The saturation field of a Heisenberg magnet on the infinite edge-decorated cubic lattice

Site i has spin sᵢ and spin vector Sᵢ (ħ = 1), for which its name also stands. Letters name the sites of a cell, subscripts give the cell's coordinates, and H is the sum of h over all translations. When −BΣᵢ Sᵢᶻ is added, the fully polarized state is a ground state exactly when B ≥ B*. Enclose B* for
  (a) h = 2a₀₀₀·b₀₀₀ + 2a₀₀₀·c₀₀₀ + 2a₀₀₀·d₀₀₀ + a₁₀₀·b₀₀₀ + a₀₁₀·c₀₀₀ + a₀₀₁·d₀₀₀, with all spins 1/2
  (b) h = 3a₀₀₀·b₀₀₀ + 3a₀₀₀·c₀₀₀ + 3a₀₀₀·d₀₀₀ + a₁₀₀·b₀₀₀ + a₀₁₀·c₀₀₀ + a₀₀₁·d₀₀₀, with all spins 3/2
  (c) h = 3a₀₀₀·b₀₀₀ + 3a₀₀₀·c₀₀₀ + 3a₀₀₀·d₀₀₀ + 2a₁₀₀·b₀₀₀ + 2a₀₁₀·c₀₀₀ + 2a₀₀₁·d₀₀₀, with all spins 1
  (d) h = a₀₀₀·b₀₀₀ + a₀₀₀·c₀₀₀ + a₀₀₀·d₀₀₀ + a₁₀₀·b₀₀₀ + a₀₁₀·c₀₀₀ + a₀₀₁·d₀₀₀, with spin 2 on site a; 1 on sites b, c and d

(a) Put nᵢ = sᵢ − Sᵢᶻ ≥ 0 and let J be the couplings. Counted from the polarized state, the energy is Σ Jnᵢnⱼ + Σ (B − Σⱼ Jsⱼ)nᵢ plus the transverse exchange. With |A|² = A†A, that exchange is the cross part of W/2, where
  W = (2/3)|a₀₀₀⁺ + 3b₀₀₀⁺|² + (2/3)|a₀₀₀⁺ + 3c₀₀₀⁺|² + (2/3)|a₀₀₀⁺ + 3d₀₀₀⁺|² + (1/3)|3b₀₀₀⁺ + a₁₀₀⁺|² + (1/3)|3c₀₀₀⁺ + a₀₁₀⁺|² + (1/3)|3d₀₀₀⁺ + a₀₀₁⁺|² + translates.
The rest of W is Σ κᵢSᵢ⁻Sᵢ⁺, and Sᵢ⁻Sᵢ⁺ = nᵢ(2sᵢ + 1 − nᵢ) ≤ 2sᵢnᵢ. Both W and Σ Jnᵢnⱼ are nonnegative and can be dropped. So no number of flips lowers the energy once B ≥ Σⱼ Jsⱼ + κᵢsᵢ at every site:
site | Σⱼ Jsⱼ | κᵢ | field
a | 9/2 | 2/3 + 2/3 + 2/3 + 1/3 + 1/3 + 1/3 = 3 | 6
b | 3/2 | 6 + 3 = 9 | 6
c | 3/2 | 6 + 3 = 9 | 6
d | 3/2 | 6 + 3 = 9 | 6
So B* ≤ 6.

One magnon, made by Σ uᵢSᵢ⁻, lowers the energy if B < Σ Jsᵢsⱼ(uᵢ − uⱼ)²/Σ sᵢuᵢ². With u = (3, −1, −1, −1) in every cell,
  B* ≥ [(9/4)·4²]/[(1/2)·3² + (3/2)·1²] = 6. The bounds meet, so B* = 6.

(b) Now
  W = |a₀₀₀⁺ + 3b₀₀₀⁺|² + |a₀₀₀⁺ + 3c₀₀₀⁺|² + |a₀₀₀⁺ + 3d₀₀₀⁺|² + (1/3)|3b₀₀₀⁺ + a₁₀₀⁺|² + (1/3)|3c₀₀₀⁺ + a₀₁₀⁺|² + (1/3)|3d₀₀₀⁺ + a₀₀₁⁺|² + translates.
It is enough that B reach these fields:
site | Σⱼ Jsⱼ | κᵢ | field
a | 18 | 1 + 1 + 1 + 1/3 + 1/3 + 1/3 = 4 | 24
b | 6 | 9 + 3 = 12 | 24
c | 6 | 9 + 3 = 12 | 24
d | 6 | 9 + 3 = 12 | 24
So B* ≤ 24.

With u = (3, −1, −1, −1) in every cell,
  B* ≥ [27·4²]/[(3/2)·3² + (9/2)·1²] = 24. The bounds meet, so B* = 24.

(c) Now
  W = |a₀₀₀⁺ + 3b₀₀₀⁺|² + |a₀₀₀⁺ + 3c₀₀₀⁺|² + |a₀₀₀⁺ + 3d₀₀₀⁺|² + (2/3)|3b₀₀₀⁺ + a₁₀₀⁺|² + (2/3)|3c₀₀₀⁺ + a₀₁₀⁺|² + (2/3)|3d₀₀₀⁺ + a₀₀₁⁺|² + translates.
It is enough that B reach these fields:
site | Σⱼ Jsⱼ | κᵢ | field
a | 15 | 1 + 1 + 1 + 2/3 + 2/3 + 2/3 = 5 | 20
b | 5 | 9 + 6 = 15 | 20
c | 5 | 9 + 6 = 15 | 20
d | 5 | 9 + 6 = 15 | 20
So B* ≤ 20.

With u = (3, −1, −1, −1) in every cell,
  B* ≥ [15·4²]/[3² + 3·1²] = 20. The bounds meet, so B* = 20.

(d) Now
  W = (1/3)|a₀₀₀⁺ + 3b₀₀₀⁺|² + (1/3)|a₀₀₀⁺ + 3c₀₀₀⁺|² + (1/3)|a₀₀₀⁺ + 3d₀₀₀⁺|² + (1/3)|3b₀₀₀⁺ + a₁₀₀⁺|² + (1/3)|3c₀₀₀⁺ + a₀₁₀⁺|² + (1/3)|3d₀₀₀⁺ + a₀₀₁⁺|² + translates.
It is enough that B reach these fields:
site | Σⱼ Jsⱼ | κᵢ | field
a | 6 | 1/3 + 1/3 + 1/3 + 1/3 + 1/3 + 1/3 = 2 | 10
b | 4 | 3 + 3 = 6 | 10
c | 4 | 3 + 3 = 6 | 10
d | 4 | 3 + 3 = 6 | 10
So B* ≤ 10.

With u = (3, −2, −2, −2) in every cell,
  B* ≥ [12·5²]/[2·3² + 3·2²] = 10. The bounds meet, so B* = 10.